A Schur complement for the spin-3/2 XXZ model on a strip of three triangles

The bonds ⟨ij⟩ are 1–2, 1–3, 2–3, 2–4, 3–4, 3–5, 4–5. H = Σ J [Δ SᵢᶻSⱼᶻ − SᵢˣSⱼˣ − SᵢʸSⱼʸ], in the sector whose total Sᶻ is N below its maximum. Enclose the lowest eigenvalue E₀ for
  (a) N = 2; J = 4; Δ = 1/2
  (b) N = 2; J = 4; Δ = 0

Bounds, including intermediate ones, are rounded outwards (lower ones down, upper ones up). Percentages come from the rounded numbers as printed.

(a) Label each site by its number m of steps down from Sᶻ = 3/2, and write each coefficient as ψ times the root of the product of the binomial coefficients C(3, m). No off-diagonal element is positive, so by Perron–Frobenius some ground state is nonnegative and has every symmetry. Up to the site permutation (1 5)(2 4), the amplitudes (with their weights) are ψ₁ on 20000 (6), ψ₂ on 11000 (18), ψ₃ on 10100 (18), ψ₄ on 10010 (18), ψ₅ on 10001 (9), ψ₆ on 02000 (6), ψ₇ on 01100 (18), ψ₈ on 01010 (9), ψ₉ on 00200 (3). The weight w counts the configurations that share an amplitude, times that product. H is symmetric for the squared norm Σ wψ², and ⟨H⟩ = Σ wψ(Hψ)/Σ wψ². On the amplitudes, H acts as
  (Hψ)₁ = (39/2)ψ₁ − 12ψ₂ − 12ψ₃
  (Hψ)₂ = −4ψ₁ + (37/2)ψ₂ − 6ψ₃ − 6ψ₄ − 4ψ₆ − 6ψ₇
  (Hψ)₃ = −4ψ₁ − 6ψ₂ + (31/2)ψ₃ − 6ψ₄ − 6ψ₅ − 6ψ₇ − 4ψ₉
  (Hψ)₄ = −6ψ₂ − 6ψ₃ + (33/2)ψ₄ − 6ψ₅ − 6ψ₇ − 6ψ₈
  (Hψ)₅ = −12ψ₃ − 12ψ₄ + (39/2)ψ₅
  (Hψ)₆ = −12ψ₂ + (27/2)ψ₆ − 12ψ₇ − 12ψ₈
  (Hψ)₇ = −6ψ₂ − 6ψ₃ − 6ψ₄ − 4ψ₆ + (13/2)ψ₇ − 6ψ₈ − 4ψ₉
  (Hψ)₈ = −12ψ₄ − 8ψ₆ − 12ψ₇ + (31/2)ψ₈
  (Hψ)₉ = −24ψ₃ − 24ψ₇ + (15/2)ψ₉

Single out ψ₇, which has the lowest diagonal entry. Call its index a, and write Hₐₖ for the coefficient of ψₖ in (Hψ)ₐ. The block Q of the other amplitudes has no positive off-diagonal element. So for any positive vector u, it exceeds the diagonal matrix of the ratios dₖ = (Qu)ₖ/uₖ by a sum of squares. Eliminating those amplitudes then proves H ≥ E, if E is below every dₖ and Σₖ HₐₖHₖₐ/(dₖ − E) ≤ Hₐₐ − E. With u = (1, …, 1) the ratios are −9/2, −3/2, −21/2, −15/2, −9/2, −21/2, −9/2, −33/2, and E = −23.02 passes:
  36/(−3/2 + 23.02) + 36/(−21/2 + 23.02) + 36/(−15/2 + 23.02) + 48/(−21/2 + 23.02) + 72/(−9/2 + 23.02) + 96/(−33/2 + 23.02) ≤ 29.3134 ≤ 6.5 + 23.02 = 29.52.

With u = (3, 3, 4, 4, 3, 5, 5, 9) the ratios are −17/2, −49/6, −23/2, −6, −25/2, −57/10, −21/10, −19/6, and E = −18.82 passes:
  36/(−49/6 + 18.82) + 36/(−23/2 + 18.82) + 36/(−6 + 18.82) + 48/(−57/10 + 18.82) + 72/(−21/10 + 18.82) + 96/(−19/6 + 18.82) ≤ 25.2031 ≤ 6.5 + 18.82 = 25.32.

For an upper bound, ψ = (4, 5, 7, 6, 4, 9, 10, 8, 16) has Hψ = (−66, −195/2, −243/2, −105, −78, −309/2, −191, −140, −288) and ⟨H⟩ = (−1584 − 8775 − 15309 − 11340 − 2808 − 8343 − 34380 − 10080 − 13824)/(96 + 450 + 882 + 648 + 144 + 486 + 1800 + 576 + 768) ≤ −18.1953. Second-order perturbation theory, Hₐₐ − Σₖ HₐₖHₖₐ/(Hₖₖ − Hₐₐ), gives 13/2 − 3 − 4 − 18/5 − 48/7 − 8 − 96 ≈ −114.957, provably too low.

Hence −18.82 ≤ E₀ ≤ −18.1953, a gap of 2.4% of the trial energy's depth below the best unsymmetrized configuration (at 15/2). Numerically (uncertified) E₀ ≈ −18.2142, so the lower bound has 97% of the slack.

(b) Now
  (Hψ)₁ = −12ψ₂ − 12ψ₃
  (Hψ)₂ = −4ψ₁ − 6ψ₃ − 6ψ₄ − 4ψ₆ − 6ψ₇
  (Hψ)₃ = −4ψ₁ − 6ψ₂ − 6ψ₄ − 6ψ₅ − 6ψ₇ − 4ψ₉
  (Hψ)₄ = −6ψ₂ − 6ψ₃ − 6ψ₅ − 6ψ₇ − 6ψ₈
  (Hψ)₅ = −12ψ₃ − 12ψ₄
  (Hψ)₆ = −12ψ₂ − 12ψ₇ − 12ψ₈
  (Hψ)₇ = −6ψ₂ − 6ψ₃ − 6ψ₄ − 4ψ₆ − 6ψ₇ − 6ψ₈ − 4ψ₉
  (Hψ)₈ = −12ψ₄ − 8ψ₆ − 12ψ₇
  (Hψ)₉ = −24ψ₃ − 24ψ₇

Single out ψ₇. With u = (1, …, 1) the ratios are −24, −20, −26, −24, −24, −24, −20, −24, and E = −34.65 passes:
  36/(−20 + 34.65) + 36/(−26 + 34.65) + 36/(−24 + 34.65) + 48/(−24 + 34.65) + 72/(−20 + 34.65) + 96/(−24 + 34.65) ≤ 28.4353 ≤ −6 + 34.65 = 28.65.

For an upper bound, ψ = (6, 7, 8, 8, 6, 10, 11, 9, 14) has Hψ = (−180, −226, −272, −246, −192, −324, −354, −308, −456) and ⟨H⟩ = (−6480 − 28476 − 39168 − 35424 − 10368 − 19440 − 70092 − 24948 − 19152)/(216 + 882 + 1152 + 1152 + 324 + 600 + 2178 + 729 + 588) ≤ −32.4188. Second-order perturbation theory gives −6 − 6 − 6 − 6 − 8 − 12 − 16 = −60, provably too low.

Hence −34.65 ≤ E₀ ≤ −32.4188, a gap of 6.9% of the trial energy's depth below the best unsymmetrized configuration (at 0). Numerically E₀ ≈ −32.4492, so the lower bound has 99% of the slack.